Temple's bound for an excited level of H₆⁵⁺ as a piece of the square lattice

Nuclei 1–6, each of charge 1, are fixed in the xy plane at (0,0), (1,0), (1,1), (2,1), (3,0) and (3,1), in units of 3. An electron in ℝ³, at distances r₁, …, r₆ from them, has H = −½Δ − 1/r₁ − … − 1/r₆ in atomic units. We enclose the lowest level E that transforms like z under Cs, about the centroid, from a trial function's mean ⟨H⟩ and variance σ².

Bounds are rounded outwards (lower ones down, upper ones up), and gaps come from the printed numbers. Each basis's ⟨H⟩ and Eckart's numerator are rounded up, and ρ and Eckart's denominator down.

The point group is Cs, and no two sites are equivalent. The distances, which the sums use unrounded, are
site | to 1 | to 2 | to 3 | to 4 | to 5 | to 6 | others' charge/distance, summed
1 | 0 | 3 | 4.24 | 6.71 | 9 | 9.49 | 0.935
2 | 3 | 0 | 3 | 4.24 | 6 | 6.71 | 1.22
3 | 4.24 | 3 | 0 | 3 | 6.71 | 6 | 1.22
4 | 6.71 | 4.24 | 3 | 0 | 4.24 | 3 | 1.29
5 | 9 | 6 | 6.71 | 4.24 | 0 | 3 | 0.996
6 | 9.49 | 6.71 | 6 | 3 | 3 | 0 | 1.09

All trial functions below have E's symmetry. If ρ is at most the next level of that symmetry, then ⟨(H−E)(H−ρ)⟩ ≥ 0, so E ≥ ⟨H⟩ − σ²/(ρ − ⟨H⟩) once ⟨H⟩ < ρ. Birman–Schwinger with N Sturmian shells on each of the 6 sites and a bounded tail certifies these floors under the first three such levels:
N | lowest | second | third | time
2 | −2.37 | −2.37 | −2.36 | 50 ms
4 | −1.38 | −1.32 | −1.24 | 70 ms
6 | −1.26 | −1.15 | −1.04 | 0.2 s
8 | −1.25 | −1.12 | −0.997 | 0.5 s
11 | −1.241 | −1.105 | −0.9897 | 4.4 s
So take ρ = −1.11.

Now give each site Gaussians with exponents 0.008×2.5ʲ, j = 0–16 for p, 0–7 for d and 2–5 for f, and keep their combinations of that symmetry; the interval integrals take 30 s. Temple uses the Ritz vector, and Lehmann's bound is Temple's maximized over the basis, which grows in j or in angular momentum, whichever gives the smaller σ². The split is the percentage of σ² within 0.12 of a site, from 0.12 to 1.2, and beyond 1.2 (uncertified).
basis | size | ⟨H⟩ | σ² ≤ | split | Temple | Lehmann | its gap/(−E)
p, j≤4 | 30 | −1.219 | 0.0184 | <1/33/67 | −1.39 | −1.38 | 13%
pd, j≤4 | 90 | −1.2374 | 0.00770 | 1/69/30 | −1.298 | −1.295 | 4.6%
pd, j≤6 | 126 | −1.2387 | 0.00220 | 3/26/71 | −1.256 | −1.255 | 1.3%
pdf, j≤6 | 198 | −1.23964 | 0.000774 | 10/69/21 | −1.2457 | −1.2455 | 0.47%
pdf, j≤8 | 222 | −1.23966 | 0.000201 | 15/15/70 | −1.2413 | −1.2411 | 0.12%
pdf, j≤11 | 240 | −1.239661 | 0.000164 | 2/12/86 | −1.24093 | −1.24066 | 0.081%
pdf, j≤16 | 270 | −1.239661 | 0.000165 | 2/13/85 | −1.24094 | −1.24066 | 0.081%
In the last row Temple's bound is 0.000165/0.130 ≈ 0.0013 under ⟨H⟩, and beats the Sturmian floor −1.241.

Raising the top exponent from 2.0 to 12 divides σ² by 3.9 and lifts Temple's bound by 0.0044, while the unrounded ⟨H⟩ moves by 2×10⁻⁵.

Leaving out some of the 270 functions moves the two unrounded bounds as follows:
left out | ⟨H⟩ rises by | Lehmann falls by
j>8 | 1.5×10⁻⁷ | 0.00036
exponents up to 0.02 | 2.0×10⁻⁶ | 2.4×10⁻⁵
d | 0.0080 | 0.042
f | 0.00088 | 0.0091
those on {1} | 0.00013 | 0.00080
those on {2} | 0.0038 | 0.0062
those on {3} | 0.0029 | 0.011
those on {4} | 0.0072 | 0.017
those on {5} | 0.00038 | 0.0010
those on {6} | 0.00036 | 0.0013

The second level's floor from N = 4, −1.32, is under E itself and can't serve as ρ. With ρ = −1.15 from N = 6, Temple's last gap would be 0.0018 in place of 0.0013. Lehmann's method with two levels under ρ = −0.99 gives E ≥ −1.24016. Its floor for the second level of this symmetry, with the second Ritz value, puts that level in [−1.10423, −1.10344], which is [0.1354, 0.1368] above E. By Eckart's inequality, at most (⟨H⟩ − E)/(ρ − E) ≤ 0.00050/0.130 ≤ 0.0039 of the last Ritz vector's squared norm lies outside the true state. Altogether −1.24016 ≤ E ≤ −1.239661.